Six strictly correlated electrons in a power-law cloud

In continuous three-dimensional space, six electrons have a density ρ ∝ (1 + r²/4)⁻⁴. Pairs at distance d repel with w = 1/d. V is the least mean repulsion of any plan, a joint distribution of the 6 positions with density ρ.

Bounds on V are rounded outwards (lower ones down, upper ones up), and percentages come from the printed numbers unless stated otherwise. Each ⟨1/r⟩_k is rounded up.

A simple plan puts electron k in the k-th concentric shell of unit charge, in a random direction. By Newton's theorem it sees the inner ones as central charges, so V ≤ Σ(k − 1)⟨1/r⟩_k ≤ 1·1.02 + 2·0.766 + 3·0.605 + 4·0.470 + 5·0.309 ≤ 7.80.

Upper bounds. The mean number N(r) within r is 1, 2, … at r = 0.830, 1.15, 1.48, 1.87, 2.49. Cut ρ into 2400 thin shells of equal weight, deal them into 400 equally likely configurations, optimize each one's angles and rotate it at random. Placing electrons at N(r) = t, 1 + t, 2 + t, … for 0 < t < 1 gives V ≤ 6.3249, the zigzag t, 2 − t, 2 + t, 4 − t, 4 + t, … gives 6.2732, and annealing the deal gives 6.2669 (5 s).

Lower bounds. Suppose w ≥ g = u(r) + u(r′) + Σ_{l≤L} K_l(r, r′) P_l(cos θ) at all radii and mutual angles θ, where each kernel K_l is positive semidefinite. Summed over all pairs and self-pairs, its term is a sum of squared multipole moments, which average at least those of ρ (zero for l > 0). So V ≥ 5∫ρu + ½∬ρρK₀ − ½Σ∫ρK_l(r, r). A semidefinite program finds g in 18 radial splines, and interval arithmetic checks it everywhere, lowering it slightly where needed. Gaps to the best plan are relative to its repulsion:
L | unknowns | V ≥ | gap | time | g at r = r′ = 1.5
0 | 171 | 5.0810 | 19% | 4 s | 0.333
1 | 342 | 6.1923 | 1.2% | 6 s | 0.465 + 0.175 cos θ
2 | 513 | 6.2534 | 0.22% | 8 s | 0.498 + 0.220 cos θ + 0.055 P₂
3 | 684 | no gain | 0.22% | 9 s | 0.498 + 0.220 cos θ + 0.055 P₂
4 | 855 | 6.2535 | 0.21% | 13 s | 0.498 + 0.220 cos θ + 0.055 P₂
Terms of g under 0.0005 in size are left out.

So 6.2535 ≤ V ≤ 6.2669. What follows is uncertified. In the best plan, multipole fluctuations account for 8% of the unrounded gap (l = 1) and 20% (l = 2). The rest is any other l, w − g on the plan's pairs, and discretization.

The bound's derivative approximates the Kantorovich potential v = δV/δρ; a trap −v would balance the repulsion. The last three columns are averages over the best plan, for an electron at r and for the count within r:
r | N(r) | ρ | v − v(4) | r² × outward force | distance to nearest neighbour | count's variance
0.45 | 0.21 | 0.50 | 2.11 | 0.13 | 1.5 | 0.16
0.67 | 0.59 | 0.40 | 1.96 | 0.36 | 1.5 | 0.24
0.88 | 1.14 | 0.30 | 1.78 | 0.68 | 1.5 | 0.16
1.1 | 1.82 | 0.21 | 1.59 | 1.08 | 1.6 | 0.32
1.2 | 2.15 | 0.18 | 1.50 | 1.28 | 1.6 | 0.38
1.4 | 2.77 | 0.12 | 1.33 | 1.67 | 1.7 | 0.29
1.6 | 3.35 | 0.084 | 1.16 | 2.04 | 1.7 | 0.23
1.8 | 3.85 | 0.057 | 1.01 | 2.37 | 2.0 | 0.17
2 | 4.27 | 0.038 | 0.869 | 2.67 | 2.1 | 0.20
2.4 | 4.90 | 0.017 | 0.625 | 3.18 | 2.3 | 0.18
2.9 | 5.37 | 0.0066 | 0.378 | 3.66 | 2.6 | 0.23
4 | 5.80 | 0.00097 | 0 | 4.26 | 3.7 | 0.16

How closely the rounded series for g follow w at r = r′ = 1.5:
θ | w | L = 1 | L = 2 | L = 4
15° | 2.554 | 0.634 | 0.760 | 0.760
30° | 1.288 | 0.617 | 0.723 | 0.723
45° | 0.871 | 0.589 | 0.667 | 0.667
60° | 0.667 | 0.553 | 0.601 | 0.601
75° | 0.548 | 0.510 | 0.533 | 0.533
90° | 0.471 | 0.465 | 0.471 | 0.471
105° | 0.420 | 0.420 | 0.419 | 0.419
120° | 0.385 | 0.378 | 0.381 | 0.381
150° | 0.345 | 0.313 | 0.342 | 0.342
180° | 0.333 | 0.290 | 0.333 | 0.333

Each program's dual is a relaxed pair distribution. In any plan 6 + 2⟨Σ_{i<j} P_l(cos θ)⟩ is a mean square, but these distributions need to keep it nonnegative only for l ≤ L:
l | L = 1 | L = 2 | L = 4 | plan
1 | 0.4 | 0.5 | 0.4 | 0.5
2 | −4 | 0.9 | 0.9 | 0.5
3 | 13 | 7 | 6 | 4
4 | 10 | 13 | 13 | 13
5 | 2.0 | 2.1 | 0.4 | 2.6
6 | 6 | 8 | 8 | 6

Some of the plan's configurations, as radii and angles from the outermost, with their repulsion before rounding:
2.6 at 0°, 2.2 at 94°, 1.6 at 88°, 1.4 at 175°, 1.3 at 88°, 0.35 at 53°: repulsion 6.41
3.0 at 0°, 2.1 at 94°, 1.8 at 90°, 1.3 at 168°, 1.1 at 88°, 0.52 at 51°: repulsion 6.35
3.2 at 0°, 2.3 at 99°, 1.6 at 85°, 1.3 at 169°, 0.99 at 84°, 0.63 at 57°: repulsion 6.30
2.8 at 0°, 2.7 at 102°, 1.4 at 83°, 1.4 at 173°, 0.86 at 81°, 0.72 at 73°: repulsion 6.31
4.1 at 0°, 2.0 at 97°, 1.7 at 88°, 1.2 at 176°, 0.86 at 70°, 0.79 at 63°: repulsion 6.15